Consistent marginals for the spin-(1, ½) XYZ bond-alternating chain with a field along z

Each cell n ∈ ℤ has spins aₙ and bₙ of lengths 1 and ½ (ħ = 1), and

H = Σₙ [−aˣₙbˣₙ − 0.25 aʸₙbʸₙ − 0.4 aᶻₙbᶻₙ + 0.75 bˣₙaˣₙ₊₁ + 0.1875 bʸₙaʸₙ₊₁ + 0.3 bᶻₙaᶻₙ₊₁ − 0.5 (aᶻₙ + bᶻₙ)].

Bound the ground-state energy per cell, e, by requiring a cluster's density matrix to look translation invariant.

Gaps and percentages come from the printed, rounded numbers.

On the consecutive sites a₁, b₁, a₂, sharing each term equally among its copies gives

K = −aˣ₁bˣ₁ − (1/4) (aʸ₁bʸ₁ + aᶻ₁ + aᶻ₂) − (2/5) aᶻ₁bᶻ₁ + (3/4) bˣ₁aˣ₂ + (3/16) bʸ₁aʸ₂ + (3/10) bᶻ₁aᶻ₂ − (1/2) bᶻ₁,

whose translates add up to H. The sectors of K begin at −1.069 for even parity of the number of steps down from all spins up and −1.080111 for odd. So e ≥ −1.08012 (bounds are verified and rounded outwards). Averaged over translations, the true state has the same reduced density matrix (marginal) on a₁ and a₂, and minimizing ⟨K⟩ under that condition raises the bound to −1.07154. To see what matters, each row below requires one more operator to have the same mean on all its copies in the cluster. Each was picked for its gain and simplicity, from up to 13 tried at that step.

operator | copies' means in the previous optimal density matrix | e ≥ | part of the full gain so far
aᶻₙ | 0.62, 0.36 | −1.07206 | 94%
(aᶻₙ)² | 0.651, 0.601 | −1.07156 | 99.8%

The multipliers of these conditions add terms that cancel between translates. Rounded, they give the certificate

K′ = −aˣ₁bˣ₁ − 0.25 aʸ₁bʸ₁ − 0.4 aᶻ₁bᶻ₁ + 0.75 bˣ₁aˣ₂ + 0.1875 bʸ₁aʸ₂ + 0.3 bᶻ₁aᶻ₂ − 0.23 aᶻ₁ − 0.27 aᶻ₂ − 0.5 bᶻ₁ + 0.02 (aᶻ₁)² − 0.02 (aᶻ₂)².

The sectors of K′ begin at −1.071351 for even parity and −1.071903 for odd. So e ≥ −1.07191. The last row's −1.07156 uses the multipliers before rounding, and the full −1.07154 uses all the conditions, in separate certificates.

On a₁…b₂, equal shares give −1.1407, and equal marginals on a₁b₁ and a₂b₂ give −1.0702.

operator | copies' means in the previous optimal density matrix | e ≥ | part of the full gain so far
aᶻₙ | 0.81, 0.42 | −1.1135 | 39%
bᶻₙ | 0.01, 0.36 | −1.0715 | 98%

Rounded, the multipliers of these conditions give

K″ = −0.5 aˣ₁bˣ₁ − 0.5 aˣ₂bˣ₂ − 0.125 aʸ₁bʸ₁ − 0.125 aʸ₂bʸ₂ − 0.2 aᶻ₁bᶻ₁ − 0.2 aᶻ₂bᶻ₂ + 0.75 bˣ₁aˣ₂ + 0.1875 bʸ₁aʸ₂ + 0.3 bᶻ₁aᶻ₂ − 0.1 aᶻ₁ − 0.4 aᶻ₂ − 0.5 bᶻ₁.

The sectors of K″ begin at −1.0727 for even parity and −1.070 for odd. So e ≥ −1.0727. The last row's −1.0715 uses the multipliers before rounding, and the full −1.0702 uses all the conditions, in separate certificates.

Matrix-product states of bond dimension χ give e ≤ −1.067099 (χ = 2) and −1.067117 (χ = 4 to 32). The best product state found has −1.056851, so the correlation energy is about 0.010266. The table's three lower bounds impose no condition, equal means for the terms of H, and equal marginals. The gap from the third to −1.067117 is given relative to the correlation energy.

best cluster tried of each length | states | no condition | terms of H | marginals | gap | time
a₁b₁a₂ | 18 | −1.08012 | −1.07206 | −1.07154 | 43% | 0.02 s
a₁…b₂ | 36 | −1.1407 | −1.0707 | −1.0702 | 30% | 0.02 s
a₁…a₃ | 108 | −1.084 | −1.0683 | −1.06746 | 3.3% | 0.07 s
b₁…a₄ | 216 | −1.084 | −1.06774 | −1.06740 | 2.8% | 0.3 s
b₁…b₄ | 432 | −1.083 | −1.06743 | −1.067170 | 0.52% | 3 s

Hence −1.067170 ≤ e ≤ −1.067117. The lower bound comes from the marginals on b₁…b₄, by a separate certificate that is not printed. On b₁…b₄, operators outside H close 83% of the gap left at −1.06743.

uncertified mean (a selection) | optimum on 3 spins | on 7 | trial state
aˣₙbˣₙ | 0.402 | 0.401 | 0.402
aʸₙbʸₙ | −0.062 | −0.039 | −0.038
aᶻₙbᶻₙ | 0.143 | 0.122 | 0.121
bˣₙaˣₙ₊₁ | −0.381 | −0.387 | −0.387
bʸₙaʸₙ₊₁ | −0.044 | −0.036 | −0.037
bᶻₙaᶻₙ₊₁ | 0.054 | 0.060 | 0.059
aᶻₙ | 0.528 | 0.524 | 0.524
bᶻₙ | 0.172 | 0.171 | 0.171

With coefficient g on O = aᶻₙ + bᶻₙ, equal marginals within b₁…a₄ and freshly optimized trial states with χ ≤ 16 give:

g | e ≥ | e ≤ | product state | gap | ⟨O⟩ at the optimum | in the trial state
−0.25 | −0.936942 | −0.936886 | −0.921444 | 0.36% | 0.350 | 0.349
−0.5 | −1.06740 | −1.067117 | −1.056851 | 2.8% | 0.700 | 0.694
−0.75 | −1.2973 | −1.2894 | −1.2734 | 49% | 1.151 | 1.132
−1 | −1.6209 | −1.6185 | −1.5652 | 4.5% | 1.385 | 1.398
−1.5 | −2.34047 | −2.34021 | −2.30000 | 0.65% | 1.467 | 1.468